An electron and a repulsive charge in a disc with a magnetic field and a flux line: hypervirial bounds

In effective atomic units, H = ½(−i∇ + A)² + 1/r acts in the 2D continuum region r < 5, with ψ = 0 at r = 5. The vector potential A_φ = 0.125r + 0.5/r describes a uniform field B = 0.25 and a line of 0.5 flux quanta at the centre. States go as e^(imφ). The wave function is regular at r = 0. Use moments of the density to locate E, the lowest level with m = −1, and its force on the wall at r = R = 5, meaning −∂E/∂R at fixed potential. Levels are counted within that sector.

Bounds, including intermediate ones, are rounded outwards (lower ones down, upper ones up), and the e at which the search starts is rounded down. Gaps come from the printed numbers.

Here ½(m/r + A_φ)² = 0.125/r² − 0.0625 + 0.0078125r², so the kinetic energy has angular momentum 1/2. With r = 5x and e = 50E, u = √r × (radial function) obeys −u″ + Qu = eu, where Q = 10/x − 25/8 + (625/64)x². Let ∫u² dx = 1 and w = u′(1)². For g(0) = 0, the commutator with g∂ + ∂g gives ⟨Dg⟩ = g(1)w, where Dg = ½g‴ + 2(e − Q)g′ − Q′g. So
  g = x: w = 2e − 10⟨1/x⟩ + 25/4 − (625/16)⟨x²⟩
  g = x²: w = 4e⟨x⟩ − 30 + (25/2)⟨x⟩ − (1875/32)⟨x³⟩
  g = x³: w = 6e⟨x²⟩ + 3 − 50⟨x⟩ + (75/4)⟨x²⟩ − (625/8)⟨x⁴⟩
  g = x⁴: w = 8e⟨x³⟩ + 12⟨x⟩ − 70⟨x²⟩ + 25⟨x³⟩ − (3125/32)⟨x⁵⟩
  g = x⁵: w = 10e⟨x⁴⟩ + 30⟨x²⟩ − 90⟨x³⟩ + (125/4)⟨x⁴⟩ − (1875/16)⟨x⁶⟩
  g = x⁶: w = 12e⟨x⁵⟩ + 60⟨x³⟩ − 110⟨x⁴⟩ + (75/2)⟨x⁵⟩ − (4375/32)⟨x⁷⟩
  g = x⁷: w = 14e⟨x⁶⟩ + 105⟨x⁴⟩ − 130⟨x⁵⟩ + (175/4)⟨x⁶⟩ − (625/4)⟨x⁸⟩
  g = x⁸: w = 16e⟨x⁷⟩ + 168⟨x⁵⟩ − 150⟨x⁶⟩ + 50⟨x⁷⟩ − (5625/32)⟨x⁹⟩
If Dg > 0 inside and g(1) ≤ 0, the two sides have opposite signs, so no level has that e. Dg is linear in e, so checking two energies excludes all between. The windows below are placed knowing the levels, from local-energy bounds.

Since 1/r − 0.0625 + 0.0078125r² ≥ 0.3125, and the lowest level without it is at least 0.1973, E ≥ 0.5098. The search therefore starts at e = 25.

g = −x² + 6x³ − 32x⁴ + 64x⁵ − 52x⁶ + 15x⁷ has g(1) = 0 and
  x·Dg = e(−4x² + 36x³ − 256x⁴ + 640x⁵ − 624x⁶ + 210x⁷) + 48x − (1393/2)x² + (8545/2)x³ − (307885/32)x⁴ + (35305/4)x⁵ − 775x⁶ − (27375/4)x⁷ + (56875/8)x⁸ − (9375/4)x⁹.
At e = 25 that is 48x − (1593/2)x² + (10345/2)x³ − (512685/32)x⁴ + (99305/4)x⁵ − 16375x⁶ − (6375/4)x⁷ + (56875/8)x⁸ − (9375/4)x⁹, which stays above x on 0 < x < 1, coming closest near x = 0.60.
At e = 26 that is 48x − (1601/2)x² + (10417/2)x³ − (520877/32)x⁴ + (101865/4)x⁵ − 16999x⁶ − (5535/4)x⁷ + (56875/8)x⁸ − (9375/4)x⁹, which stays above 0.23x on 0 < x < 1, coming closest near x = 0.54.
This excludes 25 ≤ e ≤ 26.

g = −2x² + 7x³ − 67x⁴ + 93x⁵ + 51x⁶ − 142x⁷ + 60x⁸ has g(1) = 0 and
  x·Dg = e(−8x² + 42x³ − 536x⁴ + 930x⁵ + 612x⁶ − 1988x⁷ + 960x⁸) + 81x − 1179x² + (30445/4)x³ − (109885/16)x⁴ − (145285/8)x⁵ + (1183855/32)x⁶ − (417775/16)x⁷ − (127125/32)x⁸ + (44375/2)x⁹ − (84375/8)x¹⁰.
At e = 26 that is 81x − 1387x² + (34813/4)x³ − (332861/16)x⁴ + (48155/8)x⁵ + (1693039/32)x⁶ − (1244783/16)x⁷ + (671595/32)x⁸ + (44375/2)x⁹ − (84375/8)x¹⁰, which stays above 3.6x on 0 < x < 1, coming closest near x = 0.76.
At e = 27 that is 81x − 1395x² + (34981/4)x³ − (341437/16)x⁴ + (55595/8)x⁵ + (1712623/32)x⁶ − (1276591/16)x⁷ + (702315/32)x⁸ + (44375/2)x⁹ − (84375/8)x¹⁰, which stays above 0.017x on 0 < x < 1, coming closest near x = 0.50.
This excludes 26 ≤ e ≤ 27.

g = −2x² + 6x³ − 105x⁴ + 474x⁵ − 815x⁶ + 609x⁷ − 167x⁸ has g(1) = 0 and
  x·Dg = e(−8x² + 36x³ − 840x⁴ + 4740x⁵ − 9780x⁶ + 8526x⁷ − 2672x⁸) + 78x − 1585x² + (43365/2)x³ − (1505085/16)x⁴ + (671755/4)x⁵ − (4081107/32)x⁶ − (30825/8)x⁷ + (3298425/32)x⁸ − (380625/4)x⁹ + (939375/32)x¹⁰.
At e = 40 that is 78x − 1905x² + (46245/2)x³ − (2042685/16)x⁴ + (1430155/4)x⁵ − (16599507/32)x⁶ + (2697495/8)x⁷ − (121735/32)x⁸ − (380625/4)x⁹ + (939375/32)x¹⁰, which stays above x on 0 < x < 1, coming closest near x = 0.69.
At e = 48 that is 78x − 1969x² + (46821/2)x³ − (2150205/16)x⁴ + (1581835/4)x⁵ − (19103187/32)x⁶ + (3243159/8)x⁷ − (805767/32)x⁸ − (380625/4)x⁹ + (939375/32)x¹⁰, which stays above 2.3x on 0 < x < 1, coming closest near x = 0.32.
This excludes 40 ≤ e ≤ 48.

Local-energy bounds show that the lowest level is the only one between e = 27 and 40, with the next Δ ≈ 36.7 higher. For each degree of g, linear programs extend chains of excluded windows inwards from those two values until the steps become small, each aimed part of the way to the known level and checked exactly. On what is left, any g with g(1) = 1 puts w between the extremes of Dg.
degree | new windows | e ≥ | e ≤ | gap/Δ | w ≥ | w ≤ | seconds
4 | 0 | 27 | 40 | 0.35 | 2 | 53 | 0.06
6 | 0 | 27 | 40 | 0.35 | 12 | 52 | 0.08
8 | 7 | 27.7 | 32.1 | 0.12 | 20 | 37 | 0.2
10 | 13 | 29.4 | 31.3 | 0.052 | 27.2 | 35.5 | 0.4
12 | 21 | 30.68 | 31.27 | 0.016 | 32.7 | 35.5 | 0.7
14 | 15 | 30.87 | 31.26 | 0.011 | 33.6 | 35.5 | 0.7
16 | 4 | 30.88 | 31.26 | 0.010 | 33.6 | 35.5 | 0.4
The best of these give 0.6176 ≤ E ≤ 0.6252, and the force w/(2R³) = w/250 lies between 0.1344 and 0.1420.

The eigenfunction has e ≈ 31.25, ⟨1/x⟩ ≈ 1.938, ⟨x⟩ ≈ 0.5761 and ⟨x²⟩ ≈ 0.3583 (uncertified), so the first relation reads w ≈ 62.50 − 19.38 + 6.25 − 14.00 ≈ 35.4.